Quantum Max Cut on an elongated triangular bipyramid, with weights

On 8 qubits, hᵢⱼ = (1 − SWAPᵢⱼ)/2 projects on a singlet. Bound the top eigenvalue λ of Σ w hᵢⱼ over the 15 edges:
w = 2 on 1–2, 1–3, 1–4, 2–3, 2–5, 3–6, 4–5, 4–6, 5–6
w = 1 on 1–7, 2–7, 3–7, 4–8, 5–8, 6–8

Bounds are rounded outwards (lower ones down, upper ones up). Percentages come from the printed bounds, and the share of λ that the matching achieves is rounded down.

Any state's score bounds λ from below. A maximum cut, {1,2,6,8} | {3,4,5,7}, misses 1–2, 3–7, 4–5, 6–8, and scores 18/2 as a product state. Singlets on the matching 1–4, 2–5, 3–6 leave 1/4 on the other edges, and score 6 + 18/4 = 10.5.

From above, a star of d edges has Σh ≤ (d+1)/2, so the positive parts of 2⟨h⟩ − 1 form a fractional matching. Its dual, yᵢ + yⱼ ≥ w with y = 1 on {1…6} (0 elsewhere), gives λ ≤ (24 + 6)/2 = 15.

Squares of Hermitian operators are nonnegative, and expand by h² = h and {hᵢⱼ, hᵢₖ} = (hᵢⱼ + hᵢₖ − hⱼₖ)/2. Images are under the 12 symmetries generated by (1 2)(4 5), (2 3)(5 6) and (1 4)(2 5)(3 6)(7 8).
  (9 − 4(h₁₂ + h₁₃) − 5h₁₄ − 3h₁₇)² = 81 − 32(h₁₂ + h₁₃) − 37.5h₁₄ − 25.5h₁₇ − 8h₂₃ − 10(h₂₄ + h₃₄) − 6(h₂₇ + h₃₇) − 7.5h₄₇, weight 2, 6 images
  (3 − 2(h₁₂ + h₁₃ + h₂₃))² = 9 − 6(h₁₂ + h₁₃ + h₂₃), weight 1, 2 images
The weighted sum is ≥ 0, with constant 6×2×81 + 2×9 = 990. Dropping non-edges, each coefficient of −h should reach 75w:
  1–2, 1–3, 2–3, 4–5, 4–6, 5–6: 2×2×32 + 2×8 + 6 = 150
  1–4, 2–5, 3–6: 2×2×37.5 = 150
  1–7, 2–7, 3–7, 4–8, 5–8, 6–8: 2×25.5 + 2×2×6 = 75
So λ ≤ 990/75 = 13.2.

Diagonalization certifies 12.46684 ≤ λ ≤ 12.46685. Measured from the lower end, the stars are 20% off and these squares 5.9%. At level k of a hierarchy, a semidefinite program finds the best sum of squares of degree-k polynomials in Paulis or swaps:
  Pauli level 1 (6 moments): λ ≤ 15.3751, 23% off
  swap level 1 (34 moments): λ ≤ 12.5902, 0.99% off
  Pauli level 2 (34 moments): λ ≤ 12.5515, 0.68% off
  swap level 1 plus products of two edges (85 moments, 0.1 s): λ ≤ 12.46685, <0.001% off

Uncertified ⟨h⟩ at swap level 1 (in brackets, the top eigenstate), for one edge of each symmetry class: 0.46 (0.44) on 1–2, 0.80 (0.81) on 1–4, 0.37 (0.38) on 1–7. The relaxation puts 7.521 on the 21 pairs within {1…7}, where a total spin ≥ 1/2 allows (7 − 1)(7 + 3)/8 = 7.5. That constraint with its symmetry images gives 12.5772, closing 11% of the gap.

Total spin 4 scores 0. For each lower total spin S, the top eigenvalue, and its bound from swap level 1 with ⟨hS²⟩ = S(S+1)⟨h⟩ imposed:
  S = 3, irrep [7,1], dimension 8 − 1 = 7: 5.5; bound 5.533
  S = 2, irrep [6,2], dimension 28 − 8 = 20: x/2 ≈ 9.599, where x⁴ − 53x³ + 1025x² − 8599x + 26478 = 0; bound 9.839
  S = 1, irrep [5,3], dimension 56 − 28 = 28: 12.201; bound 12.272
  S = 0, irrep [4,4], dimension 70 − 56 = 14: x/2 ≈ 12.467, where x⁴ − 64x³ + 1444x² − 13392x + 41760 = 0; bound 12.573
Only S = 0 has a bound reaching λ.

By the printed squares alone, the matching achieves 10.5/13.2 ≥ 79.5% of λ.